A two-dimensional trion with unlike holes: a lower bound from the local energy, built term by term

Particles 1, 2 and 3 move in the xy plane with masses 1, 5 and 1 and charges 1, 1 and −1, and their centre of mass is at rest. The distances of 1 and 2 from 3 are a and b, and from each other u. Throughout, ∇² stands for Σ∇ᵢ²/mᵢ and ∇f·∇g for Σ∇ᵢf·∇ᵢg/mᵢ, summed over the moving particles. E is the ground-state energy. In units with ħ = 1, in which the Coulomb energy of unit charges at unit distance is 1,
  H = −∇²/2 + V, with V = −1/a − 1/b + 1/u.
A large variational calculation gives E ≈ −1.67837 (computed), and the continuum starts at −5/3. The task is to prove a lower bound without a basis set.

The configurations are |a − b| ≤ u ≤ a + b. The cosines of the triangle's angles at 1, 2 and 3 are c₁ = (a² + u² − b²)/(2au), c₂ = (b² + u² − a²)/(2bu) and c = (a² + b² − u²)/(2ab). The lowest state is unique and has no nodes, so it is a function of a, b and u. With Δ = ∇²,
  |∇a|² = 2, |∇b|² = 6/5, |∇u|² = 6/5, ∇a·∇b = c, ∇a·∇u = c₁, ∇b·∇u = c₂/5, Δa = 2/a, Δb = 6/(5b), Δu = 6/(5u).

The local energy of φ = exp(−S) is
  W = Hφ/φ = V + ΔS/2 − |∇S|²/2.
For any state ψ of this form, integration by parts gives ⟨ψ|H − W|ψ⟩ = ∫|∇ψ − ψ∇φ/φ|²/2 ≥ 0, so E ≥ inf W (Barta's inequality). Here S must be finite inside the region. It may have cusps, but no kink across a surface, which would add a delta function to W. W is concave in the coefficients of S, so optimizing them is a convex problem with one constraint for each configuration, and only a few constraints are active. Adding a multiple of f to S changes W at the rate Δf/2 − ∇S·∇f. It can raise the best bound by at most its coefficient times the sum of these rates, weighted by the active constraints' Lagrange multipliers. Limits are for ε → 0⁺. Where W diverges, the constraint is that its leading coefficient is not negative, and the rates are those of that coefficient. The rates use the printed coefficients. Multipliers and optimized values are only computed. The multipliers add up to 1, apart from those where W diverges, and negligible ones are left out. “Proved” means that W ≥ the bound, with its denominators cleared, was verified rigorously for all configurations by Bernstein subdivision. Proved bounds are rounded down, and the gaps and their percentages come from the bounds and E as printed.

Start with S = αa + βb + γu, for which
  W = (α − 1)/a + (3β − 5)/(5b) + (3γ + 5)/(5u) − α² − 3β²/5 − 3γ²/5 − αβc − αγc₁ − βγc₂/5.
With γ = 0, β = 1.67 and α = 1, E ≥ −4.4 is proved, which leaves a gap of 2.7 to the computed E.
At the optimum, the active constraints are:
  (1) a = 1/ε + 1, b = 1, u = 1/ε (particle 1 far away, in line on the same side of 3): W → −α² − αβ − αγ − 3β²/5 + βγ/5 − 3γ²/5 + 3β/5 − 1, multiplier 0.5
  (2) a = 1, b = 1/ε + 1, u = 1/ε (particle 2 far away, in line on the same side of 3): W → −α² − αβ + αγ − 3β²/5 − βγ/5 − 3γ²/5 + α − 1, multiplier 0.5
  (3) a = 1 + ε, b = ε, u = 1 (particle 2 at 3, in line on the same side of 3): εW → 3β/5 − 1, multiplier 4.5
  (4) a = ε, b = 1 + ε, u = 1 (particle 1 at 3, in line on the same side of 3): εW → α − 1, multiplier 3.2
Constraint (1) lies on a = 1/ε + ℓ, b = ℓ, u = 1/ε for some ℓ, where
  W → (3β − 5)/(5ℓ) − (α + 0.5β + 0.5γ)² − 7(β − γ)²/20.

Each new term comes from a scan of simple ones, with constants sized from the variational wave function. Every candidate in turn is added, with all the coefficients roughly optimized, and one is picked by how much of the gap it closes, with a penalty for a long Δf. The other candidates shown are sampled afterwards, favouring those that gain, but leaving out any that beat it or nearly tie. Pairs of the candidates shown are tried too, though some may be skipped. A pair is kept only if it looks clearly better than those tried that include the term picked and have no tiny coefficient. The search also tries dropping a term that it added earlier, or changing any constant in it. These tries are reported only when they are adopted.

Round 1. About 200 candidates are tried for a term δf, including these:
  f = ab/(a + b), Δf = 2(3a⁴ + 2a³b − 5abu² + 5b⁴)/(5ab(a + b)³).
  f = b²/(a + u), Δf = 24/(5(a + u)) − 2b²/(a(a + u)²) − 6b²/(5u(a + u)²) − 4b(5c + c₂)/(5(a + u)²) + 4b²(8 + 5c₁)/(5(a + u)³).
  f = ln(2 + a + b), Δf = 2/(a(2 + a + b)) + 6/(5b(2 + a + b)) − 2(8 + 5c)/(5(2 + a + b)²).
  f = ln(30 + a² + b²), Δf = 4(480 + a² + 5b² + 5u²)/(5(30 + a² + b²)²).
With all the coefficients optimized again:
  f | rates at (1), (2), (3), (4) | weighted sum | best δ | bound
  ab/(a + b) | −2.4, −2.7, 0.6, 1 | 3.4 | 0.29 | −3.50
  b²/(a + u) | 0, −4.0, 0, −1 | −5.2 | −0.13 | −3.90
  ln(2 + a + b) | 0, 0, 0.2, 0.33 | 2.0 | no gain (meaning under about 1% of what is left to gain)
  ln(30 + a² + b²) | 0, 0, 0, 0 | 0 | no gain
Keep ab/(a + b), so that S = αa + βb + γu + δab/(a + b).
With δ = 0.3, γ = 0.2, β = 1.37 and α = 0.73, E ≥ −3.53 is proved, which leaves a gap of 1.9.
At the optimum, the active constraints are:
  (1) a = 1/ε² + 1/ε, b = 1/ε, u = 1/ε² (both far away, in line on the same side of 3): W → −α² − αβ − αγ − αδ − 3β²/5 + βγ/5 − 6βδ/5 − 3γ²/5 + γδ/5 − 3δ²/5, multiplier 0.91
  (2) a = 1/ε, b = 1/ε² + 1/ε, u = 1/ε² (both far away, in line on the same side of 3): W → −α² − αβ + αγ − 2αδ − 3β²/5 − βγ/5 − βδ − 3γ²/5 + γδ − δ², multiplier 0.09
  (3) a = 1 + ε, b = ε, u = 1 (particle 2 at 3, in line on the same side of 3): εW → 3β/5 + 3δ/5 − 1, multiplier 3.5
  (4) a = 0.32ε, b = ε, u = 1.32ε (both at 3, in line on opposite sides of 3): the coefficient of 1/ε in W, multiplier 1.1

Round 2. About 190 candidates are tried for a term ηf, including these:
  f = ln(2 + a), Δf = 2/(a(2 + a)) − 2/(2 + a)².
  f = u/(2 + a + b), Δf = 6/(5u(2 + a + b)) − 2(5c₁ + c₂)/(5(2 + a + b)²) − 2u/(a(2 + a + b)²) − 6u/(5b(2 + a + b)²) + 4u(8 + 5c)/(5(2 + a + b)³).
  f = 1/(2 + a + b), Δf = −2/(a(2 + a + b)²) − 6/(5b(2 + a + b)²) + 4(8 + 5c)/(5(2 + a + b)³).
  f = (a − b)²/(5 + a + b)³, Δf = 4(a − b)/(a(5 + a + b)³) − 12(a − b)/(5b(5 + a + b)³) + 4(8 − 5c)/(5(5 + a + b)³) − 6(a − b)²/(a(5 + a + b)⁴) − 18(a − b)²/(5b(5 + a + b)⁴) − 48(a − b)/(5(5 + a + b)⁴) + 24(8 + 5c)(a − b)²/(5(5 + a + b)⁵).
Two more from the sample are left out, because their weighted sums of rates are unreliable.
With all the coefficients optimized again:
  f | rates at (1), (2), (3), (4) | weighted sum | best η | bound
  ln(2 + a) | 0, 0, 0, 1.6 | 1.8 | 1.5 | −2.98
  u/(2 + a + b) | 0, 0, −0.0667, 0.227 | 0.016 | no gain
  1/(2 + a + b) | 0, 0, −0.067, −0.93 | −1.3 | −2.1 | −2.61
  (a − b)²/(5 + a + b)³ | 0, 0, −0.0069, 0 | −0.024 | no gain
Keep 1/(2 + a + b), so that S = αa + βb + γu + δab/(a + b) + η/(2 + a + b).
With η = −2, δ = 0.8, γ = 0.6, β = 0.96 and α = 0.24, E ≥ −2.62 is proved, which leaves a gap of 0.94.
At the optimum, the active constraints are:
  (1) a = 1.5, b = 0.2, u = 1.3 (in line on the same side of 3): multiplier 0.55
  (2) a = 0.21, b = 1.5, u = 1.29 (in line on the same side of 3): multiplier 0.3
  (3) a = 0.18, b = 0.2, u = 0.38 (in line on opposite sides of 3): multiplier 0.15

Round 3. About 190 candidates are tried for a term ζf, including these:
  f = abu/(10 + a + b + u)³.
  f = bu/(b + u), Δf = −2(a²bu − 3b⁴ + 2b³u + 2bu³ − 3u⁴)/(5bu(b + u)³).
  f = (b − u)²/(2 + a), Δf = 12(b − u)/(5b(2 + a)) − 12(b − u)/(5u(2 + a)) + 4(6 − c₂)/(5(2 + a)) − 2(b − u)²/(a(2 + a)²) + 4(b − u)(c₁ − c)/(2 + a)² + 4(b − u)²/(2 + a)³.
  f = a(b − u)/(2 + b + u).
  f = ab/(a + b + u), Δf = 6a/(5b(a + b + u)) + 2b/(a(a + b + u)) + 2c/(a + b + u) − 2a(9 + 5c + c₂)/(5(a + b + u)²) − 6ab/(5u(a + b + u)²) − 2b(3 + c + c₁)/(a + b + u)² + 4ab(11 + 5c + 5c₁ + c₂)/(5(a + b + u)³).
With all the coefficients optimized again:
  f | rates at (1), (2), (3) | weighted sum | best ζ | bound
  abu/(10 + a + b + u)³ | 0.00034, 0.0012, 0.00020 | 0.00058 | 94 | −2.57
  bu/(b + u) | −0.16, −0.47, −0.19 | −0.26 | −0.29 | −2.56
  (b − u)²/(2 + a) | 0.50, 0.23, 0.38 | 0.40 | 0.072 | −2.58
  a(b − u)/(2 + b + u) | 1.3, 0.41, −0.96 | 0.69 | 0.16 | −2.53
  ab/(a + b + u) | 0.23, 0.95, −0.42 | 0.35 | 2.3 | −2.19
Keep ab/(a + b + u), so that S = αa + βb + γu + δab/(a + b) + η/(2 + a + b) + ζab/(a + b + u).
With ζ = 2.3, η = −2.6, δ = −0.25, γ = 0.5, β = 0.77 and α = 0.1, E ≥ −2.21 is proved, which leaves a gap of 0.53.
At the optimum, the active constraints are:
  (1) a = 1.55, b = 0.38, u = 1.21 (23° apart as seen from 3): multiplier 0.69
  (2) a = 0.24, b = 0.23, u = 0.47 (in line on opposite sides of 3): multiplier 0.24
  (3) a = 1/ε², b = 1/ε² + 1/ε, u = 1/ε (both far away, in line on the same side of 3): multiplier 0.07
  (4) a = ε, b = 1/ε + ε, u = 1/ε (particle 1 at 3, particle 2 far away, in line on the same side of 3): εW → α + δ + ζ/2 − 1, multiplier 0.72
  (5) a = 1/ε + ε, b = ε, u = 1/ε (particle 2 at 3, particle 1 far away, in line on the same side of 3): εW → 0.6β + 0.6δ + 0.3ζ − 1, multiplier 0.58

Round 4. About 190 candidates are tried for a term κf, including these:
  f = (b − u)³/(5 + a)², Δf = 18(b − u)²/(5b(5 + a)²) − 18(b − u)²/(5u(5 + a)²) + 12(6 − c₂)(b − u)/(5(5 + a)²) − 4(b − u)³/(a(5 + a)³) + 12(b − u)²(c₁ − c)/(5 + a)³ + 12(b − u)³/(5 + a)⁴.
  f = ab/(2 + a + b), Δf = 6a/(5b(2 + a + b)) + 2b/(a(2 + a + b)) + 2c/(2 + a + b) − 2a(9 + 5c)/(5(2 + a + b)²) − 2b(3 + c)/(2 + a + b)² + 4ab(8 + 5c)/(5(2 + a + b)³).
  f = bu/(b + u).
  f = (b − u)³/(10 + a)², Δf = 18(b − u)²/(5b(10 + a)²) − 18(b − u)²/(5u(10 + a)²) + 12(6 − c₂)(b − u)/(5(10 + a)²) − 4(b − u)³/(a(10 + a)³) + 12(b − u)²(c₁ − c)/(10 + a)³ + 12(b − u)³/(10 + a)⁴.
With all the coefficients optimized again:
  f | rates at (1), (2), (3), (4), (5) | weighted sum | best κ | bound
  (b − u)³/(5 + a)² | −0.21, −0.035, −2.6, 0, 1.8 | 0.71 | 0.019 | −2.19
  ab/(2 + a + b) | −0.43, −0.0071, −1.2, 1, 0.6 | 0.69 | 0.47 | −2.00
  bu/(b + u) | −1.0, −0.18, 0.45, 0, 0.6 | −0.35 | −0.095 | −2.17
  (b − u)³/(10 + a)² | −0.066, −0.0099, −2.6, 0, 1.8 | 0.81 | no gain
Keep ab/(2 + a + b), so that S = αa + βb + γu + δab/(a + b) + η/(2 + a + b) + ζab/(a + b + u) + κab/(2 + a + b).
With κ = 0.47, ζ = 2.1, η = −2.7, δ = −0.48, γ = 0.37, β = 0.72 and α = 0.043, E ≥ −2.02 is proved, which leaves a gap of 0.34.
At the optimum, the active constraints are:
  (1) a = 0.93, b = 0.27, u = 0.94 (84° apart as seen from 3): multiplier 0.62
  (2) a = 1/ε, b = 1/ε² + 1/ε, u = 1/ε² (both far away, in line on the same side of 3): multiplier 0.15
  (3) a = 1/ε², b = 1/ε² + 1/ε, u = 1/ε (both far away, in line on the same side of 3): multiplier 0.12
  (4) a = 2.48, b = 0.08, u = 2.56 (in line on opposite sides of 3): multiplier 0.07
  (5) a = 0.22, b = 0.28, u = 0.5 (in line on opposite sides of 3): multiplier 0.04
  (6) a = ε, b = 3.8 + ε, u = 3.8 (particle 1 at 3, in line on the same side of 3): εW → α + δ + ζ/2 − 25η/841 + 19κ/29 − 1, multiplier 0.58

Round 5. About 190 candidates are tried for a term νf, including these:
  f = u²/(2 + u), Δf = 24/(5(2 + u)) − 6u/(2 + u)² + 12u²/(5(2 + u)³).
  f = u(a − b)/(20 + a + b).
  f = bu/(5 + b + u)², Δf = 6b/(5u(5 + b + u)²) + 6u/(5b(5 + b + u)²) + 2c₂/(5(5 + b + u)²) − 4b(9 + c₂)/(5(5 + b + u)³) − 4u(9 + c₂)/(5(5 + b + u)³) + 12bu(6 + c₂)/(5(5 + b + u)⁴).
  f = u²/(20 + u), Δf = 24/(5(20 + u)) − 6u/(20 + u)² + 12u²/(5(20 + u)³).
  f = a²/(10 + a), Δf = 8/(10 + a) − 10a/(10 + a)² + 4a²/(10 + a)³.
With all the coefficients optimized again:
  f | rates at (1), (2), (3), (4), (5), (6) | weighted sum | best ν | bound
  u²/(2 + u) | 0.099, 0.50, 0.50, −0.53, 0.23, 0 | 0.17 | 0.43 | −1.96
  u(a − b)/(20 + a + b) | 0.014, −5.5, 0, −0.62, 0.11, 0.19 | −0.75 | −0.014 | −2.00
  bu/(5 + b + u)² | −0.0062, 0, 0, 0.23, 0.011, 0 | 0.013 | 2.7 | −1.99
  u²/(20 + u) | 0.038, 0.50, 0.50, −0.11, 0.046, 0 | 0.15 | 0.12 | −1.99
  a²/(10 + a) | 0.11, −2.5, −2.5, 0.57, 0.36, 0 | −0.55 | −0.085 | −1.98
Keep u²/(2 + u), so that S = αa + βb + γu + δab/(a + b) + η/(2 + a + b) + ζab/(a + b + u) + κab/(2 + a + b) + νu²/(2 + u).
With ν = 0.4, κ = 0.4, ζ = 2, η = −2.6, δ = −0.4, γ = 0.006, β = 0.733 and α = 0.062, E ≥ −1.97 is proved, which leaves a gap of 0.29.
At the optimum, the active constraints are:
  (1) a = 1.5, b = 0.3, u = 1.2 (in line on the same side of 3): multiplier 0.52
  (2) a = 1/ε², b = 1/ε, u = 1/ε² + 1/ε (both far away, in line on opposite sides of 3): multiplier 0.24
  (3) a = 3.77, b = 0.06, u = 3.83 (in line on opposite sides of 3): multiplier 0.09
  (4) a = 1/ε², b = 1/ε² + 1/ε, u = 1/ε (both far away, in line on the same side of 3): multiplier 0.09
  (5) a = 0.15, b = 0.15, u = 0.3 (in line on opposite sides of 3): multiplier 0.06
  (6) a = ε, b = 4.4 + ε, u = 4.4 (particle 1 at 3, in line on the same side of 3): εW → α + δ + ζ/2 − 25η/1024 + 11κ/16 − 1, multiplier 0.39

Round 6. About 190 candidates are tried for a term τf, including these:
  f = (u − a)/(2 + b), Δf = −2/(a(2 + b)) + 6/(5u(2 + b)) − 6(u − a)/(5b(2 + b)²) + 2(5c − c₂)/(5(2 + b)²) + 12(u − a)/(5(2 + b)³).
  f = a²/(20 + b + u), Δf = 8/(20 + b + u) − 6a²/(5b(20 + b + u)²) − 6a²/(5u(20 + b + u)²) − 4a(c + c₁)/(20 + b + u)² + 4a²(6 + c₂)/(5(20 + b + u)³).
  f = a²/(5 + b + u), Δf = 8/(5 + b + u) − 6a²/(5b(5 + b + u)²) − 6a²/(5u(5 + b + u)²) − 4a(c + c₁)/(5 + b + u)² + 4a²(6 + c₂)/(5(5 + b + u)³).
  f = ln(2 + a + b − u), Δf = 2/(a(2 + a + b − u)) + 6/(5b(2 + a + b − u)) − 6/(5u(2 + a + b − u)) − 2(11 + 5c − 5c₁ − c₂)/(5(2 + a + b − u)²).
  f = (a − b)²/(2 + a + b)², Δf = 4(a − b)/(a(2 + a + b)²) − 12(a − b)/(5b(2 + a + b)²) + 4(8 − 5c)/(5(2 + a + b)²) − 4(a − b)²/(a(2 + a + b)³) − 12(a − b)²/(5b(2 + a + b)³) − 32(a − b)/(5(2 + a + b)³) + 12(8 + 5c)(a − b)²/(5(2 + a + b)⁴).
With all the coefficients optimized again:
  f | rates at (1), (2), (3), (4), (5), (6) | weighted sum | best τ | bound
  (u − a)/(2 + b) | 1.1, 0, −1.4, 0, −3.0, −0.16 | 0.20 | 0.049 | −1.954
  a²/(20 + b + u) | −0.18, 5.4, 0.31, −3.3, 0.19, 0 | 0.94 | 0.035 | −1.939
  a²/(5 + b + u) | −0.68, 5.4, 0.040, −3.3, 0.72, 0 | 0.69 | 0.049 | −1.936
  ln(2 + a + b − u) | −1.3, 0, 5.1, 0, 4.3, 0.5 | 0.24 | 0.34 | −1.935
  (a − b)²/(2 + a + b)² | −0.017, 0, −2.7, 0, 0.98, −0.36 | −0.33 | −0.45 | −1.883
Keep (a − b)²/(2 + a + b)², so that S = αa + βb + γu + δab/(a + b) + η/(2 + a + b) + ζab/(a + b + u) + κab/(2 + a + b) + νu²/(2 + u) + τ(a − b)²/(2 + a + b)².
With τ = −0.5, ν = 0.8, κ = 0.6, ζ = 1.8, η = −2.6, δ = −0.59, γ = −0.32, β = 0.76 and α = 0.09, E ≥ −1.89 is proved, which leaves a gap of 0.21.

In all, S = 0.09a + 0.76b − 0.32u − 0.59ab/(a + b) − 2.6/(2 + a + b) + 1.8ab/(a + b + u) + 0.6ab/(2 + a + b) + 0.8u²/(2 + u) − 0.5(a − b)²/(2 + a + b)²
gives E ≥ −1.89. The gap is 7.8% of the first one, and 1800% of the binding energy. Optimized, all the terms give −1.88, and leaving out one that was added earlier would give:
  without ab/(a + b): −2.04
  without 1/(2 + a + b): −2.93
  without ab/(a + b + u): −2.19
  without ab/(2 + a + b): −2.07
  without u²/(2 + u): −1.97